Bounds on the magnetization curve of the spin-1 Heisenberg antiferromagnet on the square-kagome lattice with the short diagonals of its octagons, J = (1, 1, 1, 1)

Spins 1 sit on the infinite square-kagome lattice with the short diagonals of its octagons. Its 2D cell has six sites (A1, A2, B1 to B4), and B2(1,0) is B2 shifted by (1,0) cells. Each cell's 20 bonds form four symmetry classes:
class 1, J₁ = 1: A1–B1, A1–B2, A1–B3, A1–B4, A2–B1, A2–B2(1,0), A2–B3(1,−1), A2–B4(0,−1) (making a connected net)
class 2, J₂ = 1: B1–B2, B1–B4(0,−1), B2–B3(0,−1), B3–B4 (making squares)
class 3, J₃ = 1: A1–A2, A1–A2(−1,0), A1–A2(0,1), A1–A2(−1,1) (short diagonals, making a connected net)
class 4, J₄ = 1: B1–B2(1,0), B1–B4, B2–B3, B3–B4(−1,0) (short diagonals, making squares)
H = Σ J Sᵢ·Sⱼ − h Σ Sᶻᵢ counts each bond once, with ħ = 1. Bound the ground-state energy per site e at every h ≥ 0, and the field h* at which all spins become polarized.

Decimal bounds and ranges are rounded outwards (lower ends down, upper ends up). Gaps come from the rounded bounds.

Let c₁, c₂, c₃, c₄ be the mean of ⟨S·S⟩ over each class, and m that of ⟨Sᶻ⟩, which by site letter is m = (1/3)m(A) + (2/3)m(B). Then e = (4/3)c₁ + (2/3)c₂ + (2/3)c₃ + (2/3)c₄ − hm. A piece with total spin T has Tᶻ ≤ T, so any rising line under its levels, plotted against T, is an operator inequality in Tᶻ. Averaged over the piece's symmetry copies, it holds for these means in any state. S₁, S₂, … are a piece's spins as listed, and a sum of spins shares its letter with its quantum number.

The bond A1–B1 has levels −2, −1, 1 at T = 0, 1, 2, so c₁ ≥ max[−2, m(A) + m(B) − 2, 2m(A) + 2m(B) − 3].
The bond B1–B2 likewise gives c₂ ≥ max[−2, 2m(B) − 2, 4m(B) − 3].
The bond A1–A2 likewise gives c₃ ≥ max[−2, 2m(A) − 2, 4m(A) − 3].
The bond B1–B2(1,0) likewise gives c₄ ≥ max[−2, 2m(B) − 2, 4m(B) − 3].
(a) On the triangle {A1, A2, B1}, T = S₁+S₂+S₃ gives S₁·S₂ + S₁·S₃ + S₂·S₃ = (1/2)T(T+1) − 3. Its lowest level for each T is −3, −2, 0, 3 at T = 0, 1, 2, 3, and Tᶻ averages to 2m(A) + m(B). So
  2c₁ + c₃ ≥ max[−3, 2m(A) + m(B) − 3, 4m(A) + 2m(B) − 4, 6m(A) + 3m(B) − 6].
(b) On the square {B1, B3, B2, B4} (opposite corners first), K = S₁+S₂, L = S₃+S₄ and T = K+L give K·L = (1/2)T(T+1) − (1/2)L(L+1) − (1/2)K(K+1). Its lowest level for each T is −6, −5, −3, 0, 4 at T = 0, 1, 2, 3, 4, and Tᶻ averages to 4m(B). So
  2c₂ + 2c₄ ≥ max[−6, 4m(B) − 6, 8m(B) − 7, 12m(B) − 9, 16m(B) − 12].
(c) On the 5-site piece {A1, B1, A2, B2, B4}, K = S₁+S₂, L = S₃+S₄+S₅ and T = K+L give K·L + 2S₁·S₂ = (1/2)T(T+1) − (1/2)L(L+1) + (1/2)K(K+1) − 4. Its lowest level for each T is −4, −6, −6, −4, 1, 8 at T = 0, 1, 2, 3, 4, 5, and Tᶻ averages to 2m(A) + 3m(B). So
  5c₁ + c₂ + c₃ + c₄ ≥ max[−6, 4m(A) + 6m(B) − 10, 10m(A) + 15m(B) − 19, 14m(A) + 21m(B) − 27].

Minimizing e under these, with c₁ ≤ 1, c₂ ≤ 1, c₃ ≤ 1, c₄ ≤ 1, |m(A)| ≤ 1 and |m(B)| ≤ 1, gives a broken line:
h | optimal c₁, c₂, c₃, c₄ | optimal m(A), m(B) | e ≥
0 to 6/5 | −1/5, −1, −2, −2 | 0, 0 | −18/5
6/5 to 12/5 | −3/10, −1, −2, −3/2 | 0, 1/4 | −17/5 − (1/6)h
12/5 to 4 | −3/8, −1, −13/8, −3/2 | 3/16, 1/4 | −13/4 − (11/48)h
4 to 16/3 | −3/8, −1, −5/4, −3/2 | 3/8, 1/4 | −3 − (7/24)h
16/3 to 8 | −1/4, −1/2, −3/2, −1 | 1/4, 1/2 | −7/3 − (5/12)h
8 to 32/3 | 1/4, 0, −1/2, 0 | 5/8, 3/4 | −(17/24)h
32/3 to 12 | 1/2, 1, −1, 1 | 1/2, 1 | 4/3 − (5/6)h
above 12 | 1, 1, 1, 1 | 1, 1 | 10/3 − h
As e is concave in h, and its slope is at least −1, only the corners need proof, each by a positive combination of the inequalities. For example:
  h = 0: e = (2/5)c₃ + (2/5)(c₂ + c₄) + (4/15)(5c₁ + c₂ + c₃ + c₄) ≥ −4/5 − 6/5 − 8/5 = −18/5
  h = 16/3: e = (4/9)(2c₁ + c₃ − 2m(A) − m(B)) + (2/9)(2c₁ + c₃ − 4m(A) − 2m(B)) + (2/3)(c₂ + c₄ − 4m(B)) ≥ −4/3 − 8/9 − 7/3 = −41/9
  h = 12: e = (2/3)(−m(B)) + (2/3)(c₂ − 4m(B)) + (2/3)(c₄ − 4m(B)) + (2/3)(2c₁ + c₃ − 6m(A) − 3m(B)) ≥ −2/3 − 2 − 2 − 4 = −26/3

Trial states give upper bounds. In the cone state the spins have azimuth 0° at A1, 180° at A2, 0° at B1, 180° at B2, 0° at B3, 180° at B4 in every cell, and one polar angle θ. So e ≤ −2 sin²θ + (10/3) cos²θ − h cos θ, which is least at cos θ = (3/32)h, up to 1.
State 1 has A1, B1 and B3 down and the rest up: c₁ = 0, c₂ = −1, c₃ = −1, c₄ = −1 and m = 0, so e ≤ −2.
State 2 has all spins up: c₁ = 1, c₂ = 1, c₃ = 1, c₄ = 1 and m = 1, so e ≤ 10/3 − h.

The pieces are added one at a time below. Gaps are relative to 2.000, the size of the trial energy at h = 0. The last column is what the inequalities allow once e is at most the trial energy, before that is rounded.
h | e ≥ from bonds | with (a) | with (b) | with (c) | e ≤ | gap | m over its saturated value
0 | −6.667 | −4.667 | −4.000 | −3.600 | −2.000 (state 1) | 80% | ≤ 0.46
2 | −6.667 | −4.667 | −4.000 | −3.734 | −2.187 (cone) | 77% | ≤ 0.58
4 | −6.667 | −4.667 | −4.167 | −4.167 | −2.750 (cone) | 71% | ≤ 0.73
6 | −6.667 | −5.167 | −4.834 | −4.834 | −3.687 (cone) | 57% | 0.01 to 0.83
8 | −7.334 | −6.000 | −5.667 | −5.667 | −5.000 (cone) | 33% | 0.21 to 0.92
10 | −8.334 | −7.167 | −7.084 | −7.084 | −6.687 (cone) | 20% | 0.51 to 0.99

Above h = 12 the lower bound equals the polarized state's energy, so h* ≤ 12. The cone is lower than that state up to h = 32/3. Small tilts εu, with u = 1, −1, 0, 0, 0, 0 on A1, A2, B1, B2, B3, B4, do better. As Σ(uᵢ − uⱼ)² is 8, 0, 16 and 0 by class, they change a cell's energy by ε²/2 times hΣSᵢuᵢ² − ΣJSᵢSⱼ(uᵢ − uⱼ)² = 2h − 24, which is negative for h < 12. So h* = 12 exactly.